Sums of squares for the gap of a qutrit chain with a matrix-product ground state

On an infinite chain with the states |0⟩, |1⟩, |2⟩, Ω has amplitudes ⋯A(s₁)A(s₂)⋯, where
A(0) = [[0,2], [−1,0]]
A(1) = [[0,1], [1,0]]
A(2) = [[2,0], [0,1]]
In H = Σhᵢ, each h projects 2 adjacent sites on the kernel of their density matrix in Ω. Bound the bulk gap Δ.

All bounds are rounded outwards (lower ones down, upper ones up). The percentage width comes from the printed bounds, as does the percentage after “at least”, which is rounded down.

The entries of A(s₁)A(s₂) give the 2-site states that occur in Ω:
(1,1): −2|00⟩ + 2|01⟩ − |10⟩ + |11⟩ + 4|22⟩
(1,2): 2|02⟩ + |12⟩ + 4|20⟩ + 2|21⟩
(2,1): −2|02⟩ + 2|12⟩ − |20⟩ + |21⟩
(2,2): −2|00⟩ − |01⟩ + 2|10⟩ + |11⟩ + |22⟩
They span 4 of 9 dimensions. Products of length 2 span all 2×2 matrices and 3 sites have exactly 4 zero-energy states. So on any longer stretch those differ only by their end indices, and Ω is the infinite chain's only one. The range of h, split into the parts P that it does not mix, is the orthogonal complement, spanned by these orthogonal vectors (squared norms in brackets):
P₁: φ₁ = |00⟩ − |01⟩ + |22⟩ (3); φ₂ = |00⟩ + |01⟩ + |10⟩ + |11⟩ (4); φ₃ = |00⟩ + 5|01⟩ + 9|10⟩ − 15|11⟩ + 4|22⟩ (348)
P₂: φ₄ = |02⟩ − |20⟩ + |21⟩ (3); φ₅ = 4|02⟩ + 6|12⟩ − |20⟩ − 5|21⟩ (78)

The transfer map E(X) = ΣA(s)XA(s)ᵀ is [[4,5], [2,1]] on X₁₁,X₂₂ and [[2,−1], [−1,2]] on X₁₂,X₂₁. From (x + 1)(x − 1)(x − 3)(x − 6) = 0 its top eigenvalue is λ = 6, with left eigenvector L = diag(1, 1) and right R = diag(5, 2). The next in modulus is 3, so the correlation length is 1.44.

Upper bound. Superpose, with phases zˣ = e^(ikx), the states in which site x has B in place of A, where B(0) = 4e₁₁, B(1) = 0, B(2) = −2e₁₂ + e₂₁ in matrix units eᵢⱼ. A term of H feels only the copies with B under it, and each φ contributes:
φ | N = ⟨φ|BA + zAB⟩ | tr(N†LNR)/‖φ‖²
φ₁ | (2−4z)e₁₂ + (2−3z)e₂₁ | 35 − (92/3) cos k
φ₂ | 12e₁₂ | 72
φ₃ | (20−16z)e₁₂ + (8+36z)e₂₁ | 676/29 + (400/87) cos k
φ₄ | (4−6z)e₁₁ + (−1+2z)e₂₂ | 90 − (248/3) cos k
φ₅ | (40+6z)e₁₁ + (−7−4z)e₂₂ | 1385/13 + (1256/39) cos k
The sum 326.85 − (28852/377) cos k, over λ²tr(LR) = 252, is the energy per site: 0.9933 at k = 0. Copies 0,1,2,3 sites apart overlap by 31/14, 31/42, 157/378, 977/4536, and the Fourier sum of all overlaps is the squared norm per site, 97/18. So Δ ≤ 0.185. The single mode Σₓe^(ikx)(Oₓ − ⟨O⟩)Ω with O = |0⟩⟨2| and k = 0 gives 0.386. Optimizing B on 1, 2, 3, 4, 5 sites (8, 24, 72, 216, 648 parameters, 2 s) gives Δ ≤ 0.1808, 0.179015, 0.179002, 0.179001, 0.179001 at k = 0.

A short certificate, checked exactly, is M = 0.5{h₁,h₂} + 0.5{h₂,h₃} + {h₁,h₃} + ΣᵢΣ_P aᵢ(P) Pᵢ ≥ 0, where h = ΣP:
P | a₁, a₂, a₃ | 1 − Σa
P₁ | 0.2, 0.45, 0.2 | 0.15
P₂ | 0.22, 0.41, 0.22 | 0.15
The anticommutators have total weight 1 at each distance up to 2, as in H², and farther terms commute and have products ≥ 0. So the translates of M add up to at most H² − 0.15H, and Δ ≥ 0.15.

Lower bounds. Let εₘ be the least nonzero level of m consecutive terms with open ends. Terms more than 1 apart commute, so their products are ≥ 0, and ‖h‖ ≤ 1. Squaring the block and adding its translates, as Knabe did, then gives Δ ≥ (mεₘ − 1)/(m − 1). Gosset and Mozgunov's weights j(m + 1 − j) on the terms give (35/32)(ε₅ − 1/7) at m = 5. More flexibly, a semidefinite program makes Σᵢⱼhᵢhⱼ/(m − |i − j|) − γΣhᵢ/m + Y⊗1 − 1⊗Y ≥ 0 on the block, where Y acts on the excited states of m − 1 terms, within each class of strings that they connect. Over all translates Y cancels and only distant products are missing, so H² ≥ γH and Δ ≥ γ.
m | largest matrix | εₘ ≥ | Knabe | Gosset–Mozgunov | unknowns in Y | γ | seconds
2 | 14 | 0.5228 | 0.0456 | 0.0456 | 9 | 0.105 | 0.01
3 | 41 | 0.3885 | 0.0827 | 0.122 | 144 | 0.1765 | 0.07
4 | 122 | 0.3171 | 0.0894 | 0.139 | 1521 | 0.178967 | 2
5 | 365 | 0.2761 | 0.0951 | 0.145 | – | not run | 0.2

What mattered at m = 4. Each version of that inequality is limited by a worst block state (uncertified), whose products at distance 0, 1, … add up to about the best γ, in units of its energy. With Y = 0 it has 14, 36, 36, 14% of its energy on successive terms, whereas Y forces equal shares.
version | % of its energy in the leading parts of h | products by distance | γ
Y = 0 | P₂: 61, P₁: 39 | 1.0000, −0.9159, 0.0095, ≈0 | 0.0936
no products beyond distance 1 | P₂: 55, P₁: 45 | 1.000, −0.844 | 0.156
full | P₂: 57, P₁: 43 | 1.000, −0.831, 0.010, ≈0 | 0.178967
The best trial state puts 42, 58% of its energy in P₁, P₂.

So 0.178967 ≤ Δ ≤ 0.179001, a width of 0.019% of the upper bound. The level ε₅ exceeds Δ by at least 54%. A ring of 9 sites has gap 0.179 (uncertified).